Be₂⁶⁺ at a bond length of 0.8: a lower bound from the local energy of a Jastrow function, built term by term from a shortlist

Two electrons move around these fixed nuclei, with positions (x, y, z) in bohr:
  1: charge 4 at (0, 0, −0.4)
  2: charge 4 at (0, 0, 0.4)
E is the ground-state energy. In atomic units, without the constant repulsion between the nuclei, H = −∇²/2 + V, where ∇ acts on the coordinates of both electrons, u is the distance between them, and V is 1/u plus the sum over electrons and nuclei of −(charge)/(distance). Write Δ for ∇².
A variational calculation with many Gaussians gives −26.341, a little above E (computed). The task is to prove a lower bound without a basis set.

Terms that are alike share a coefficient, and are written as sums:
  Σ is over all the nuclei
  Σ_K is over the pair (1, 2), 0.80 apart
Inside a sum, a is an electron's distance from the first nucleus and b from the second. So |∇a| = 1 and Δa = 2/a, and c = ∇a·∇b is the cosine of the angle between the directions to the two nuclei. Also r² = x² + y² + z². A term for one electron stands for its sum over both.
Terms for both electrons depend on u and, inside a sum, on the electrons' distances a₁ and a₂ from the nucleus, on Hylleraas's coordinates s = a₁ + a₂ and t = a₁ − a₂, and on the scalar product h of their positions measured from it. In those terms p = a₁a₂, and c is instead h/p, the cosine of the angle between the electrons. Then
  |∇s|² = 2, |∇t|² = 2, |∇u|² = 2, |∇h|² = (s² + t²)/2, ∇s·∇t = 0, ∇s·∇u = s(1 − c)/u, ∇s·∇h = sc, ∇t·∇u = t(1 + c)/u, ∇t·∇h = −tc, ∇u·∇h = −u, Δs = 2s/p, Δt = −2t/p, Δu = 4/u, Δh = 0.
They may also use v = z/√(0.1 + r²), with a subscript for the electron.

The local energy of φ = exp(−S) is
  W = Hφ/φ = V + ΔS/2 − |∇S|²/2.
For any state ψ, integration by parts gives ⟨ψ|H − W|ψ⟩ = ∫|∇ψ − ψ∇φ/φ|²/2 ≥ 0, so E ≥ inf W (Barta's inequality). Here S must be finite inside the region. It may have cusps, but no kink across a surface, which would add a delta function to W. W is concave in the coefficients of S, so optimizing them is a convex problem with one constraint for each configuration, and only a few constraints are active. Adding a multiple of f to S changes W at the rate Δf/2 − ∇S·∇f. It can raise the best bound by at most its coefficient times the sum of these rates, weighted by the active constraints' Lagrange multipliers. Limits are for ε → 0⁺. Where W diverges, the constraint is that its leading coefficient is not negative, and the rates are those of that coefficient. The rates use the printed coefficients. Multipliers and optimized values are only computed. The multipliers add up to 1, apart from those where W diverges, and negligible ones are left out. “Proved” means that W ≥ the bound was verified for all configurations by interval arithmetic on boxes, with 1/r as a coordinate far away, and with each pole bounded through its coefficient. In six dimensions that is costly, so only the last S is proved. To keep it affordable, the optimization holds the coefficient of each pole at a nucleus above 0.048, and that of 1/u above 0.15. The proved bound is rounded down, and the gaps and the final percentage come from the printed energies.

Start with S = α Σ(a), a product of orbitals on all the nuclei. W's poles at the nuclei must not be negative, so α ≥ 4. But far away all the ∇a are parallel, so |∇S|² tends to at least 128, and the best bound is only −64. S needs each cusp only near its own nucleus.

The first new term comes from a scan of logarithms and reciprocals of sums over the nuclei, with constants sized from the charges and the variational calculation. Every candidate in turn is added, with all the coefficients roughly optimized, and one is picked by how much of the gap to the computed E it closes, with a penalty for its length. The other candidates shown are sampled afterwards, favouring those that gain, but leaving out any that beat it or nearly tie.

Round 1. About 20 candidates are tried for a term βf, including these:
  f = ln(Σ(1/(2 + a)⁴)), for which, with m for the sum, ∇m = Σ((−4/(2 + a)⁵)∇a), Δm = Σ(20/(2 + a)⁶ − 8/(a(2 + a)⁵)) and Δf = Δm/m − |∇m|²/m².
  f = ln(Σ(exp(−5a))), for which, with m for the sum, ∇m = Σ((−5 exp(−5a))∇a), Δm = Σ((25 − 10/a) exp(−5a)) and Δf = Δm/m − |∇m|²/m².
  f = 1/Σ(1/(2 + a)), for which, with m for the sum, ∇m = Σ((−1/(2 + a)²)∇a), Δm = Σ(2/(2 + a)³ − 2/(a(2 + a)²)) and Δf = 2|∇m|²/m³ − Δm/m².
  f = ln(Σ(exp(−3a))), for which, with m for the sum, ∇m = Σ((−3 exp(−3a))∇a), Δm = Σ((9 − 6/a) exp(−3a)) and Δf = Δm/m − |∇m|²/m².
With all the coefficients optimized again:
  f | best β | bound
  ln(Σ(1/(2 + a)⁴)) | −3.1 | −30.0
  ln(Σ(exp(−5a))) | −0.64 | −29.9
  1/Σ(1/(2 + a)) | 24 | −28.9
  ln(Σ(exp(−3a))) | −1.4 | −27.6
Keep ln(Σ(exp(−3a))), so that S = α Σ(a) + β ln(Σ(exp(−3a))).
Refined further, the optimum has β ≈ −1.36 and α ≈ 0.308, and before rounding gives inf W ≈ −27.59 (computed), which leaves a gap of 1.2 to the computed E.
At the optimum, the active constraints are:
  (1) electron 1 at (−0.43, 0, 0), 0.59 from nuclei 1 and 2; electron 2 at (0.43, 0, 0), 0.59 from nuclei 1 and 2; u ≈ 0.86: multiplier 1
  (2) electron 1 at (ε, 0, 0.4), on nucleus 2; electron 2 at (0.11, 0, −0.82), 0.43 from nucleus 1; u ≈ 1.2: εW → α − 2.75β − 4 (to three digits), multiplier 3.3

Later terms often gain nothing until others are there, so a larger search, which is not shown, first makes a shortlist. From about 160 simple terms, sized in the same way, it adds many to S, picking each to reduce the mean square of W's shortfall below a goal near the computed E. It then drops the least useful of them until 10 are left, and repeats the adding and dropping twice more.
The later rounds go back to the S of round 1, and only decide in what order to add these terms, and when to stop. Each optimizes roughly with every unused one, then fully with the three that look best, and keeps the best of those. Their pairs are tried too, and the best pair is kept instead if it does clearly better and none of the three gains much alone. Only then are the pairs shown, without near-ties. A few other terms are drawn at random for comparison. They are never kept, and are left out if they nearly tie with the best of the three, or beat it.

Round 2. The shortlist has 10 candidates for a term γf, and these look best:
  f = Σ_K(ab/(1 + a + b)), Δf = Σ_K(2a/(b(1 + a + b)) + 2b/(a(1 + a + b)) + 2c/(1 + a + b) − 2a(2 + c)/(1 + a + b)² − 2b(2 + c)/(1 + a + b)² + 4ab(1 + c)/(1 + a + b)³).
  f = ln(0.3 + r²), Δf = 6/(0.3 + r²) − 4r²/(0.3 + r²)².
  f = u/(1 + u), Δf = 4/(u(1 + u)) − 8/(1 + u)² + 4u/(1 + u)³.
Others, for comparison:
  f = Σ(ln(0.3 + s + u)), Δf = Σ(4/(u(0.3 + s + u)) + 2s/(p(0.3 + s + u)) − 4/(0.3 + s + u)² − 2s(1 − c)/(u(0.3 + s + u)²)).
  f = ln(Σ(1/(0.5 + a)²)), for which, with m for the sum, ∇m = Σ((−2/(0.5 + a)³)∇a), Δm = Σ(6/(0.5 + a)⁴ − 4/(a(0.5 + a)³)) and Δf = Δm/m − |∇m|²/m².
With all the coefficients optimized again:
  f | rates at (1), (2) | weighted sum | best γ | bound
  Σ_K(ab/(1 + a + b)) | −0.96, 0.44 | 0.49 | 0.67 | −27.38
  ln(0.3 + r²) | −3.0, 0 | −3 | −0.12 | −27.44
  u/(1 + u) | −1.6, 0 | −1.6 | −0.24 | −27.20
  Σ(ln(0.3 + s + u)) | −6.6, 0.36 | −5.4 | no gain (meaning under about 1% of what is left to gain)
  ln(Σ(1/(0.5 + a)²)) | 6.3, −3.5 | −5.3 | −0.026 | −27.51
Keep u/(1 + u), so that S = α Σ(a) + β ln(Σ(exp(−3a))) + γu/(1 + u).
Refined further, the optimum has γ ≈ −0.241, β ≈ −1.35 and α ≈ 0.324, and before rounding gives inf W ≈ −27.2 (computed), which leaves a gap of 0.86.
At the optimum, the active constraints are:
  (1) electron 1 at (0.25, 0, 0.34), 0.26 from nucleus 2; electron 2 at (0.25, 0, −0.34), 0.26 from nucleus 1; u ≈ 0.68: multiplier 0.73
  (2) electron 1 at (−0.43, 0, 0.12), 0.51 from nucleus 2; electron 2 at (0.43, 0, −0.12), 0.51 from nucleus 1; u ≈ 0.89: multiplier 0.17
  (3) electron 1 at (0, 0, −0.54), 0.14 from nucleus 1; electron 2 at (0, 0, 0.54), 0.14 from nucleus 2; u ≈ 1.1: multiplier 0.1
  (4) electron 1 at (ε, 0, 0.4), on nucleus 2; electron 2 at (0.39, 0, −0.3), 0.40 from nucleus 1; u ≈ 0.80: εW → α − 2.75β − 4 (to three digits), multiplier 0.63

Round 3. The shortlist has nine candidates for a term δf, and these look best:
  f = ln(Σ(exp(−8a))), for which, with m for the sum, ∇m = Σ((−8 exp(−8a))∇a), Δm = Σ((64 − 16/a) exp(−8a)) and Δf = Δm/m − |∇m|²/m².
  f = v₁v₂.
  f = (v₁ − v₂)²/(0.5 + u).
Others, for comparison:
  f = Σ(u²/(0.3 + s)), Δf = Σ(12/(0.3 + s) − 4s(1 − c)/(0.3 + s)² − 2su²/(p(0.3 + s)²) + 4u²/(0.3 + s)³).
  f = Σ(u³/(0.3 + s)³), Δf = Σ(24u/(0.3 + s)³ − 18su(1 − c)/(0.3 + s)⁴ − 6su³/(p(0.3 + s)⁴) + 24u³/(0.3 + s)⁵).
With all the coefficients optimized again:
  f | rates at (1), (2), (3), (4) | weighted sum | best δ | bound
  ln(Σ(exp(−8a))) | 0.13, 35, −40, −8.0 | −3.0 | no gain
  v₁v₂ | 1.7, −0.095, 8.5, 0 | 2.1 | 0.11 | −27.132
  (v₁ − v₂)²/(0.5 + u) | −8.7, 5.2, −12, 0 | −6.7 | −0.029 | −27.131
  Σ(u²/(0.3 + s)) | 8.5, −8.1, −22, −0.53 | 2.3 | 0.0079 | −27.193
  Σ(u³/(0.3 + s)³) | 6.6, −3.7, −18, −1.0 | 1.8 | no gain
Keep (v₁ − v₂)²/(0.5 + u), so that S = α Σ(a) + β ln(Σ(exp(−3a))) + γu/(1 + u) + δ(v₁ − v₂)²/(0.5 + u).
Refined further, the optimum has δ ≈ −0.0278, γ ≈ −0.394, β ≈ −1.34 and α ≈ 0.374, and before rounding gives inf W ≈ −27.13 (computed), which leaves a gap of 0.79.
At the optimum, the active constraints are:
  (1) electron 1 at (0.33, 0, 0.29), 0.35 from nucleus 2; electron 2 at (0.33, 0, −0.29), 0.35 from nucleus 1; u ≈ 0.58: multiplier 0.59
  (2) electron 1 at (−0.43, 0, 0.21), 0.47 from nucleus 2; electron 2 at (0.43, 0, −0.21), 0.47 from nucleus 1; u ≈ 0.96: multiplier 0.41
  (3) electron 1 at (ε, 0, 0.4), on nucleus 2; electron 2 at (0.39, 0, −0.3), 0.40 from nucleus 1; u ≈ 0.80: εW → α − 2.75β − 4 (to three digits), multiplier 3

Round 4. The shortlist has eight candidates for a term ηf, and these look best:
  f = Σ_K(1/(0.03 + ab)), Δf = Σ_K(−2a/(b(0.03 + ab)²) − 2b/(a(0.03 + ab)²) − 2c/(0.03 + ab)² + 2a²/(0.03 + ab)³ + 2b²/(0.03 + ab)³ + 4abc/(0.03 + ab)³).
  f = ln(0.3 + r²).
  f = Σ_K(ab/(1 + a + b)).
Others, for comparison:
  f = Σ(u³/(2 + s)³), Δf = Σ(24u/(2 + s)³ − 18su(1 − c)/(2 + s)⁴ − 6su³/(p(2 + s)⁴) + 24u³/(2 + s)⁵).
  f = Σ(h/(0.5 + s)), Δf = Σ(−2hs/(p(0.5 + s)²) − 2sc/(0.5 + s)² + 4h/(0.5 + s)³).
  f = ln(Σ(1/(0.5 + a²))), for which, with m for the sum, ∇m = Σ((−2a/(0.5 + a²)²)∇a), Δm = Σ(8a²/(0.5 + a²)³ − 6/(0.5 + a²)²) and Δf = Δm/m − |∇m|²/m².
With all the coefficients optimized again:
  f | rates at (1), (2), (3) | weighted sum | best η | bound
  Σ_K(1/(0.03 + ab)) | 74, 49, −890 | −2600 | −0.000072 | −27.01
  ln(0.3 + r²) | −1.1, −4.0, 0 | −2.3 | −0.096 | −26.97
  Σ_K(ab/(1 + a + b)) | −0.89, −1.2, 0.44 | 0.30 | 1.1 | −26.85
  Σ(u³/(2 + s)³) | 0.476, −0.484, −0.0251 | 0.0071 | no gain
  Σ(h/(0.5 + s)) | −3.6, 3.7, 0 | −0.61 | no gain
  ln(Σ(1/(0.5 + a²))) | 0.95, 3.1, 0 | 1.8 | 0.081 | −27.04
Keep Σ_K(ab/(1 + a + b)), so that S = α Σ(a) + β ln(Σ(exp(−3a))) + γu/(1 + u) + δ(v₁ − v₂)²/(0.5 + u) + η Σ_K(ab/(1 + a + b)).
Refined further, the optimum has η ≈ 1.06, δ ≈ −0.0482, γ ≈ −0.425, β ≈ −1.16 and α ≈ 0.382, and before rounding gives inf W ≈ −26.86 (computed), which leaves a gap of 0.52.
The search went on, but no later round gained much on its own, so the rest of the shortlist is left unused, although the whole of it had given a higher bound.

With the coefficients rounded one at a time, optimizing the rest again, and with room left for the interval arithmetic,
  S = 0.383 Σ(a) − 1.155 ln(Σ(exp(−3a))) − 0.42u/(1 + u) − 0.05(v₁ − v₂)²/(0.5 + u) + 1.1 Σ_K(ab/(1 + a + b))
is proved to give E ≥ −26.9. Without the electrons' repulsion the energy would be −28.26 (computed), so the bound recovers about 71% of what the repulsion adds.